Ising sawtooth chain, with J₁, J₂, J₃, J₄, J₅ and h

Each cell of an infinite sawtooth chain has spins a and b, each ±1. A prime marks a spin of the previous cell, and a double prime one of the cell before that. The energy is the sum over cells of w = J₁aa′ + J₂(ab + ab′) + J₃aa″ + J₄bb″ + J₅aa′b′ − h(a + b). Bound the least energy per cell, E₀, over all sequences, for (J₁, J₂, J₃, J₄, J₅, h) = (5, 1, 4, 4, −2, 7), (3, 8, 6, 4, 2, 19) and (1, 3, −2, 7, −3, 15).

Write a cell (a, b) as U = ++, X = +−, Y = −+ or D = −−. A sequence is a walk v → v′ on 16 states, the last two cells, and w(x) is the cost of appending x. For any function u, u(v′) − u(v) telescopes, so E₀ ≥ min [w + u(v′) − u(v)] over all steps. Any cycle's mean cost is an upper bound, and the best u reaches the minimum mean cycle.

For (5, 1, 4, 4, −2, 7), no step is cheaper than appending U to DD, so E₀ ≥ −5 − 4 − 4 − 2 − 14 = −29. Let fₖ(v) = min [w + fₖ₋₁(v′)], with f₀ = 0, be the least cost of k steps from v.

v | w(U) | w(X) | w(Y) | w(D) | f₁ | f₂ | f₃ | f₄ | f₅ | f₆ | f₇ | f₈ | f₉ | f₁₀ | f₁₁
UU | −1 | 3 | −5 | 3 | −5 | −12 | −27 | −34 | −41 | −54 | −63 | −70 | −83 | −90 | −99
UX | 1 | 5 | −7 | 1 | −7 | −22 | −37 | −42 | −49 | −64 | −71 | −78 | −91 | −100 | −107
UY | −7 | −3 | 1 | 9 | −7 | −16 | −29 | −36 | −49 | −56 | −65 | −78 | −85 | −92 | −105
UD | −13 | −9 | 7 | 15 | −13 | −30 | −37 | −44 | −57 | −66 | −73 | −86 | −93 | −102 | −115
XU | −9 | 11 | −13 | 11 | −13 | −20 | −29 | −42 | −49 | −62 | −69 | −78 | −91 | −98 | −105
XX | −7 | 13 | −15 | 9 | −15 | −30 | −39 | −46 | −57 | −72 | −79 | −84 | −99 | −108 | −115
XY | −15 | 5 | −7 | 17 | −15 | −24 | −31 | −42 | −57 | −64 | −69 | −84 | −93 | −100 | −111
XD | −21 | −1 | −1 | 23 | −21 | −38 | −43 | −50 | −65 | −72 | −79 | −92 | −101 | −108 | −121
YU | −9 | −5 | 3 | 11 | −9 | −14 | −27 | −42 | −47 | −54 | −69 | −76 | −83 | −96 | −105
YX | −7 | −3 | 1 | 9 | −7 | −20 | −33 | −42 | −49 | −60 | −75 | −82 | −87 | −102 | −111
YY | −15 | −11 | 9 | 17 | −15 | −24 | −31 | −44 | −57 | −62 | −71 | −86 | −93 | −98 | −113
YD | −21 | −17 | 15 | 23 | −21 | −38 | −45 | −52 | −65 | −74 | −81 | −94 | −101 | −110 | −123
DU | −17 | 3 | −5 | 19 | −17 | −22 | −29 | −44 | −51 | −58 | −71 | −80 | −87 | −100 | −107
DX | −15 | 5 | −7 | 17 | −15 | −28 | −35 | −44 | −57 | −64 | −77 | −84 | −93 | −106 | −113
DY | −23 | −3 | 1 | 25 | −23 | −32 | −37 | −50 | −65 | −70 | −77 | −92 | −99 | −106 | −119
DD | −29 | −9 | 7 | 31 | −29 | −46 | −51 | −58 | −73 | −80 | −87 | −100 | −109 | −116 | −129

Cutting the walk into free pieces of k steps gives E₀ ≥ min fₖ/k = −29, −23, −17, −29/2, −73/5, −40/3, −87/7, −25/2, −109/9, −58/5, −129/11. Karp's algorithm finds the cycle (UUDXUYXXYUXD), which gives E₀ ≤ −28/3, leaving gaps of 49%, 34%, 19%, 13%, 13%, 9.9%, 7.7%, 7.9%, 6.9%, 5.6%, 5.9%. Gaps are relative to the full range of the energy per cell, from the minimum to the maximum mean cycle, 121/3. Take u = min [fₖ + (28/3)k] over k = 0 to 11. Then no excess Δ = w + u(v′) − u(v) + 28/3 is negative:

v | u | Δ(U) | Δ(X) | Δ(Y) | Δ(D)
UU | 0 | 25/3 | 10/3 | 1 | 0
UX | −9 | 37/3 | 22/3 | 1 | 0
UY | −10/3 | 1 | 0 | 7/3 | 4/3
UD | −37/3 | 1 | 0 | 31/3 | 28/3
XU | −7 | 22/3 | 55/3 | 0 | 15
XX | −16 | 34/3 | 67/3 | 0 | 15
XY | −31/3 | 0 | 15 | 4/3 | 49/3
XD | −58/3 | 0 | 15 | 28/3 | 73/3
YU | −14/3 | 5 | 0 | 41/3 | 38/3
YX | −29/3 | 5 | 0 | 29/3 | 26/3
YY | −34/3 | 1 | 0 | 55/3 | 52/3
YD | −61/3 | 1 | 0 | 79/3 | 76/3
DU | −23/3 | 0 | 11 | 26/3 | 71/3
DX | −38/3 | 0 | 11 | 14/3 | 59/3
DY | −55/3 | 0 | 15 | 52/3 | 97/3
DD | −82/3 | 0 | 15 | 76/3 | 121/3

Δ vanishes along XD → DU → UU → UD → DX → XU → UY → YX → XX → XY → YU → UX → XD, which repeats (UUDXUYXXYUXD), so E₀ = (−J₁ − J₃ − 3J₄ − h)/3 = −28/3. No other cycle ties. A cheapest fault, …(UUDXUYXXYUXD) UUDXUYUXD (UUDXUYXXYUXD)…, pays 1 on UY → YU. Now vary h ≥ 0 alone. As E₀ is concave, certificates at the crossings and limits (not shown) prove the whole table.

a ground state | E₀ | range
(UYDX) | −9 | 0 ≤ h ≤ 6
(UUDXUYXXYUXD) | (−21 − h)/3 | 6 ≤ h ≤ 8
(UUD) | (−13 − 2h)/3 | 8 ≤ h ≤ 10
(UUY) | (7 − 4h)/3 | 10 ≤ h ≤ 16
(U) | 13 − 2h | h ≥ 16

For (3, 8, 6, 4, 2, 19), no step is cheaper than appending U to DD, so E₀ ≥ −3 − 6 − 4 + 2 − 38 = −49.

v | w(U) | w(X) | w(Y) | w(D) | f₁ | f₂ | f₃ | f₄
UU | −7 | 7 | −23 | 23 | −23 | −40 | −65 | −96
UX | −27 | −13 | −3 | 43 | −27 | −58 | −79 | −100
UY | −17 | −3 | −13 | 33 | −17 | −42 | −73 | −98
UD | −29 | −15 | −1 | 45 | −29 | −62 | −93 | −110
XU | −15 | 15 | −31 | 31 | −31 | −48 | −73 | −104
XX | −35 | −5 | −11 | 51 | −35 | −66 | −83 | −108
XY | −25 | 5 | −21 | 41 | −25 | −50 | −75 | −106
XD | −37 | −7 | −9 | 53 | −37 | −64 | −87 | −104
YU | −19 | −5 | −11 | 35 | −19 | −42 | −63 | −84
YX | −39 | −25 | 9 | 55 | −39 | −70 | −91 | −112
YY | −29 | −15 | −1 | 45 | −29 | −54 | −85 | −106
YD | −41 | −27 | 11 | 57 | −41 | −74 | −105 | −122
DU | −27 | 3 | −19 | 43 | −27 | −50 | −67 | −92
DX | −47 | −17 | 1 | 63 | −47 | −78 | −95 | −120
DY | −37 | −7 | −9 | 53 | −37 | −56 | −79 | −100
DD | −49 | −19 | 3 | 65 | −49 | −76 | −99 | −116

So E₀ ≥ min fₖ/k = −49, −39, −35, −61/2. Karp's algorithm finds the cycle (UYYX), which gives E₀ ≤ −49/2, leaving gaps of 27%, 16%, 12%, 6.7%. Gaps are relative to the full range, 179/2. Take u = min [fₖ + (49/2)k] over k = 0 to 4. Then no excess Δ = w + u(v′) − u(v) + 49/2 is negative:

v | u | Δ(U) | Δ(X) | Δ(Y) | Δ(D)
UU | 0 | 35/2 | 45/2 | 3/2 | 28
UX | −9 | 0 | 7/2 | 45/2 | 123/2
UY | 0 | 15/2 | 1/2 | 0 | 26
UD | −39/2 | 25/2 | 0 | 61/2 | 62
XU | −13/2 | 16 | 37 | 0 | 85/2
XX | −17 | 0 | 39/2 | 45/2 | 155/2
XY | −8 | 15/2 | 33/2 | 0 | 42
XD | −15 | 0 | 7/2 | 18 | 131/2
YU | 0 | 11/2 | 21/2 | 27/2 | 40
YX | −21 | 0 | 7/2 | 93/2 | 171/2
YY | −23/2 | 7 | 0 | 47/2 | 99/2
YD | −63/2 | 25/2 | 0 | 109/2 | 86
DU | −5/2 | 0 | 21 | 8 | 101/2
DX | −29 | 0 | 39/2 | 93/2 | 203/2
DY | −25/2 | 0 | 9 | 33/2 | 117/2
DD | −27 | 0 | 7/2 | 42 | 179/2

Δ vanishes along YX → XU → UY → YY → YX, which repeats (UYYX), so E₀ = (−2J₂ − 2J₃ − J₅ − h)/2 = −49/2. No other cycle ties. A cheapest fault, …(UYYX) UYX (UYYX)…, pays 1/2 on UY → YX. Now vary J₂ alone.

a ground state | E₀ | range
(U) | 2J₂ − 23 | J₂ ≤ −3/2
(UUY) | (2J₂ − 75)/3 | −3/2 ≤ J₂ ≤ 9/2
(UYX) | (−57 − 2J₂)/3 | 9/2 ≤ J₂ ≤ 15/2
(UYYX) | (−33 − 2J₂)/2 | 15/2 ≤ J₂ ≤ 23/2
(UYYXX) | (−71 − 6J₂)/5 | 23/2 ≤ J₂ ≤ 63/2
(X) | 11 − 2J₂ | J₂ ≥ 63/2

For (1, 3, −2, 7, −3, 15), no step is cheaper than appending U to XD, so E₀ ≥ −1 − 2 − 7 − 3 − 30 = −43.

v | w(U) | w(X) | w(Y) | w(D) | f₁ | f₂ | f₃ | f₄
UU | −21 | −11 | 5 | 27 | −21 | −42 | −67 | −92
UX | −21 | −11 | 5 | 27 | −21 | −56 | −81 | −102
UY | −17 | −7 | 1 | 23 | −17 | −34 | −59 | −84
UD | −29 | −19 | 13 | 35 | −29 | −60 | −85 | −106
XU | −35 | 3 | −9 | 41 | −35 | −56 | −77 | −102
XX | −35 | 3 | −9 | 41 | −35 | −70 | −91 | −112
XY | −31 | 7 | −13 | 37 | −31 | −48 | −69 | −94
XD | −43 | −5 | −1 | 49 | −43 | −74 | −95 | −116
YU | −17 | −7 | 1 | 23 | −17 | −38 | −63 | −88
YX | −17 | −7 | 1 | 23 | −17 | −52 | −77 | −98
YY | −13 | −3 | −3 | 19 | −13 | −30 | −55 | −80
YD | −25 | −15 | 9 | 31 | −25 | −56 | −81 | −102
DU | −31 | 7 | −13 | 37 | −31 | −52 | −73 | −98
DX | −31 | 7 | −13 | 37 | −31 | −66 | −87 | −108
DY | −27 | 11 | −17 | 33 | −27 | −44 | −65 | −90
DD | −39 | −1 | −5 | 45 | −39 | −70 | −91 | −112

So E₀ ≥ min fₖ/k = −43, −37, −95/3, −29. Karp's algorithm finds the cycle (UUXX), which gives E₀ ≤ −23, leaving gaps of 29%, 21%, 13%, 8.8%. Gaps are relative to the full range, 68. Take u = min [fₖ + 23k] over k = 0 to 4. Then no excess Δ = w + u(v′) − u(v) + 23 is negative:

v | u | Δ(U) | Δ(X) | Δ(Y) | Δ(D)
UU | 0 | 2 | 0 | 28 | 34
UX | −12 | 2 | 0 | 32 | 34
UY | 0 | 6 | 8 | 24 | 34
UD | −16 | 2 | 0 | 48 | 50
XU | −12 | 0 | 26 | 26 | 60
XX | −24 | 0 | 26 | 30 | 60
XY | −8 | 0 | 30 | 18 | 56
XD | −28 | 0 | 26 | 46 | 76
YU | 0 | 6 | 4 | 24 | 30
YX | −8 | 2 | 0 | 24 | 26
YY | 0 | 10 | 12 | 20 | 30
YD | −12 | 2 | 0 | 40 | 42
DU | −8 | 0 | 26 | 18 | 52
DX | −20 | 0 | 26 | 22 | 52
DY | −4 | 0 | 30 | 10 | 48
DD | −24 | 0 | 26 | 38 | 68

Δ vanishes along XX → XU → UU → UX → XX, which repeats (UUXX), so E₀ = J₁ + J₃ − J₄ − h = −23. No other cycle ties. A cheapest fault, …(UUXX) UUUXX (UUXX)…, pays 2 on UU → UU. Now vary J₅ alone.

a ground state | E₀ | range
(U) | J₅ − 18 | J₅ ≤ −5
(UUXX) | −23 | −5 ≤ J₅ ≤ 11/2
(UYXX) | (−35 − 2J₅)/2 | J₅ ≥ 11/2